A self-gravitating Bose mixture of 2 + 5 particles with masses 1 and 3

In the 3D continuum (ħ = 1), 2 bosons A of mass 1 and 5 bosons B of mass 3 attract through −g/r, with g = 1 for AA, 9 for BB and 3 for AB. Bound the lowest energy E at zero total momentum.

Final and intermediate bounds are rounded outwards (lower ones down, upper ones up). Gaps come from the printed bounds.

1. Sharing the kinetic energy. Give like pairs k = (pᵢ − pⱼ)/2, and unlike ones, with i in A, k = xpᵢ − ypⱼ, where x + y = 1. Each k is conjugate to its pair's separation, so if the kinetic energy is Σ ak², H is a sum of hydrogen atoms, each at least −g²/(4a). Let S and S′ be each species' sum of p², and ±Q its total momentum. Then Σ k² is (2S − Q²)/4 over AA, (5S′ − Q²)/4 over BB, and 5x²S + 2y²S′ + 2xyQ² over AB. Matching the kinetic energy fixes the three a. The best x below comes from a scan.
x = 1/2: (62/147)(2S − Q²)/4 + (2/49)(5S′ − Q²)/4 + (34/147)(5S/4 + S′/2 + Q²/2) = S/2 + S′/6,
so E ≥ −(1²/(62/147) + 10·9²/(2/49) + 10·3²/(34/147))/4 ≥ −5060.
x = 3/4: (2/17)(2S − Q²)/4 + (2/17)(5S′ − Q²)/4 + (8/51)(45S/16 + S′/8 + 3Q²/8) = S/2 + S′/6,
so E ≥ −(1²/(2/17) + 10·9²/(2/17) + 10·3²/(8/51))/4 = −29869/16 ≥ −1867.
x = 5/6: (62/2187)(2S − Q²)/4 + (278/2187)(5S′ − Q²)/4 + (34/243)(125S/36 + S′/18 + 5Q²/18) = S/2 + S′/6,
so E ≥ −(1²/(62/2187) + 10·9²/(278/2187) + 10·3²/(34/243))/4 ≥ −1763.

2. Local energy. For ψ > 0, E is at least the least Hψ/ψ (Barta). Take a product of e^(−cr) over pairs, with c = μg and μ the reduced mass. Every 1/r cancels, each pair leaves −c²/(2μ), and each angle leaves −w cos θ, with w the product of the corner's two c over its mass. Maximize each triangle's three angles together. With unit vectors eᵢ along the opposite sides, taken round the triangle, Σ wᵢ cos θᵢ = w₁w₂w₃(Σ 1/wᵢ² − |Σ eᵢ/wᵢ|²)/2. Drop the square, unless one 1/w outweighs the other two: then the maximum is on a line, the two larger w less the smallest. Here c = 1/2 for AA, 27/2 for BB and 9/4 for AB, and the pairs leave −1/4 − 10·(243/4) − 10·(27/8) = −1283/2.
Five triangles AAB: w = 9/8, 9/8, 27/16 give at most ((27/16)·(9/8)/(9/8) + (27/16)·(9/8)/(9/8) + (9/8)·(9/8)/(27/16))/2 ≤ 2.063
20 triangles ABB: w = 81/16, 81/8, 81/8 give at most 81/8 + 81/8 − 81/16 ≤ 15.19
Ten triangles BBB: w = 243/4, 243/4, 243/4 give at most 3·(243/4)/2 ≤ 91.13
So E ≥ −1283/2 − 5·2.063 − 20·15.19 − 10·91.13 ≥ −1867.

3. Product states. Any state bounds E from above, by −V²/(4T) after the best dilation, where V is its attraction and T its kinetic energy less the centre of mass's. N particles of mass m add N(1/m − 1/17)⟨p²⟩/2 to T. Clouds from e^(−ar) and e^(−br) have ⟨1/r₁₂⟩ = ab(a² + 3ab + b²)/(a + b)³, which is 5a/8 at a = b. For e^(−ar²/2) and e^(−br²/2) it's 2√(ab/(π(a + b))). T is 16/17 of an A's ⟨p²⟩ plus 35/51 of a B's.
With A in e^(−3r) and B in e^(−10r), T = (16/17)·9 + (35/51)·100 = 3932/51 and V = 5·3/8 + 90·5·10/8 + 30·3·10·(3² + 3·3·10 + 10²)/13³ ≥ 645.89. So E ≤ −645.89²/(4·(3932/51)) ≤ −1352.
With A in e^(−r²/2) and B in e^(−11r²/2), T = 1.5·(16/17 + (35/51)·11) = 433/34 and V = (2/√π)(√(1/2) + 90·√(11/2) + 30·√(11/12)) ≥ 271.37. So E ≤ −271.37²/(4·(433/34)) ≤ −1445.

Result: −1763 ≤ E ≤ −1445. Relative to the trial state's total binding, 1445, the gaps are 250% (shared kinetic energy at x = 1/2), 29.2% (shared kinetic energy at x = 3/4), 22.0% (shared kinetic energy at x = 5/6) and 29.2% (local energy).

Second case. 2 bosons A of mass 1 and 5 bosons B of mass 3 attract through −g/r, with g = 1 for AA, 1 for BB and 1 for AB.

1. Sharing the kinetic energy.
x = 1/2: (62/147)(2S − Q²)/4 + (2/49)(5S′ − Q²)/4 + (34/147)(5S/4 + S′/2 + Q²/2) = S/2 + S′/6,
so E ≥ −(1²/(62/147) + 10·1²/(2/49) + 10·1²/(34/147))/4 ≥ −72.66.
x = 3/4: (2/17)(2S − Q²)/4 + (2/17)(5S′ − Q²)/4 + (8/51)(45S/16 + S′/8 + 3Q²/8) = S/2 + S′/6,
so E ≥ −(1²/(2/17) + 10·1²/(2/17) + 10·1²/(8/51))/4 = −629/16 ≥ −39.32.
x = 0.7: (878/5043)(2S − Q²)/4 + (550/5043)(5S′ − Q²)/4 + (850/5043)(2.45S + 0.18S′ + 0.42Q²) = S/2 + S′/6,
so E ≥ −(1²/(878/5043) + 10·1²/(550/5043) + 10·1²/(850/5043))/4 ≥ −39.20.

2. Local energy. Here c = 1/2 for AA, 3/2 for BB and 3/4 for AB, and the pairs leave −1/4 − 10·(3/4) − 10·(3/8) = −23/2.
Five triangles AAB: w = 3/8, 3/8, 3/16 give at most 3/8 + 3/8 − 3/16 = 0.5625
20 triangles ABB: w = 9/16, 3/8, 3/8 give at most ((9/16)·(3/8)/(3/8) + (9/16)·(3/8)/(3/8) + (3/8)·(3/8)/(9/16))/2 = 0.6875
Ten triangles BBB: w = 3/4, 3/4, 3/4 give at most 3·(3/4)/2 = 1.125
So E ≥ −23/2 − 5·0.5625 − 20·0.6875 − 10·1.125 = −629/16 ≥ −39.32.

3. Product states. T is 16/17 of an A's ⟨p²⟩ plus 35/51 of a B's.
With A in e^(−4r) and B in e^(−7r), T = (16/17)·16 + (35/51)·49 = 2483/51 and V = 5·4/8 + 10·5·7/8 + 10·4·7·(4² + 3·4·7 + 7²)/11³ ≥ 77.594. So E ≤ −77.594²/(4·(2483/51)) ≤ −30.91.
With A in e^(−3r²/2) and B in e^(−4r²), T = 1.5·((16/17)·3 + (35/51)·8) = 212/17 and V = (2/√π)(√(3/2) + 10·√4 + 10·√(24/11)) ≥ 40.616. So E ≤ −40.616²/(4·(212/17)) ≤ −33.07.

Result: −39.20 ≤ E ≤ −33.07. Relative to the trial state's total binding, 33.07, the gaps are 120% (shared kinetic energy at x = 1/2), 18.9% (shared kinetic energy at x = 3/4), 18.5% (shared kinetic energy at x = 0.7) and 18.9% (local energy). Alone, each species' energy is at least −N²(N − 1)mg²/16 (Hall–Post), or −1/4 − 75/4 in all, so mixing gains at least 14.07.

Third case. 2 bosons A of mass 1 and 5 bosons B of mass 3 attract through −g/r, with g = 1 for AA, 1 for BB and 2 for AB.

1. Sharing the kinetic energy.
x = 1/2: (62/147)(2S − Q²)/4 + (2/49)(5S′ − Q²)/4 + (34/147)(5S/4 + S′/2 + Q²/2) = S/2 + S′/6,
so E ≥ −(1²/(62/147) + 10·1²/(2/49) + 10·2²/(34/147))/4 ≥ −105.1.
x = 3/4: (2/17)(2S − Q²)/4 + (2/17)(5S′ − Q²)/4 + (8/51)(45S/16 + S′/8 + 3Q²/8) = S/2 + S′/6,
so E ≥ −(1²/(2/17) + 10·1²/(2/17) + 10·2²/(8/51))/4 = −697/8 ≥ −87.2.
x = 5/8: (758/2883)(2S − Q²)/4 + (262/2883)(5S′ − Q²)/4 + (544/2883)(125S/64 + 9S′/32 + 15Q²/32) = S/2 + S′/6,
so E ≥ −(1²/(758/2883) + 10·1²/(262/2883) + 10·2²/(544/2883))/4 ≥ −81.5.

2. Local energy. Here c = 1/2 for AA, 3/2 for BB and 3/2 for AB, and the pairs leave −1/4 − 10·(3/4) − 10·(3/2) = −91/4.
Five triangles AAB: w = 3/4, 3/4, 3/4 give at most 3·(3/4)/2 = 1.125
20 triangles ABB: w = 9/4, 3/4, 3/4 give at most ((9/4)·(3/4)/(3/4) + (9/4)·(3/4)/(3/4) + (3/4)·(3/4)/(9/4))/2 = 2.375
Ten triangles BBB: w = 3/4, 3/4, 3/4 give at most 3·(3/4)/2 = 1.125
So E ≥ −91/4 − 5·1.125 − 20·2.375 − 10·1.125 = −697/8 ≥ −87.2.

3. Product states. T is 16/17 of an A's ⟨p²⟩ plus 35/51 of a B's.
With A in e^(−7r) and B in e^(−10r), T = (16/17)·49 + (35/51)·100 = 5852/51 and V = 5·7/8 + 10·5·10/8 + 20·7·10·(7² + 3·7·10 + 10²)/17³ ≥ 169.17. So E ≤ −169.17²/(4·(5852/51)) ≤ −62.3.
With A in e^(−3r²) and B in e^(−11r²/2), T = 1.5·((16/17)·6 + (35/51)·11) = 673/34 and V = (2/√π)(√3 + 10·√(11/2) + 20·√(66/17)) ≥ 72.883. So E ≤ −72.883²/(4·(673/34)) ≤ −67.0.

Result: −81.5 ≤ E ≤ −67.0. Relative to the trial state's total binding, 67.0, the gaps are 56.9% (shared kinetic energy at x = 1/2), 30.1% (shared kinetic energy at x = 3/4), 21.6% (shared kinetic energy at x = 5/8) and 30.1% (local energy). Alone, each species' energy is at least −N²(N − 1)mg²/16 (Hall–Post), or −1/4 − 75/4 in all, so mixing gains at least 48.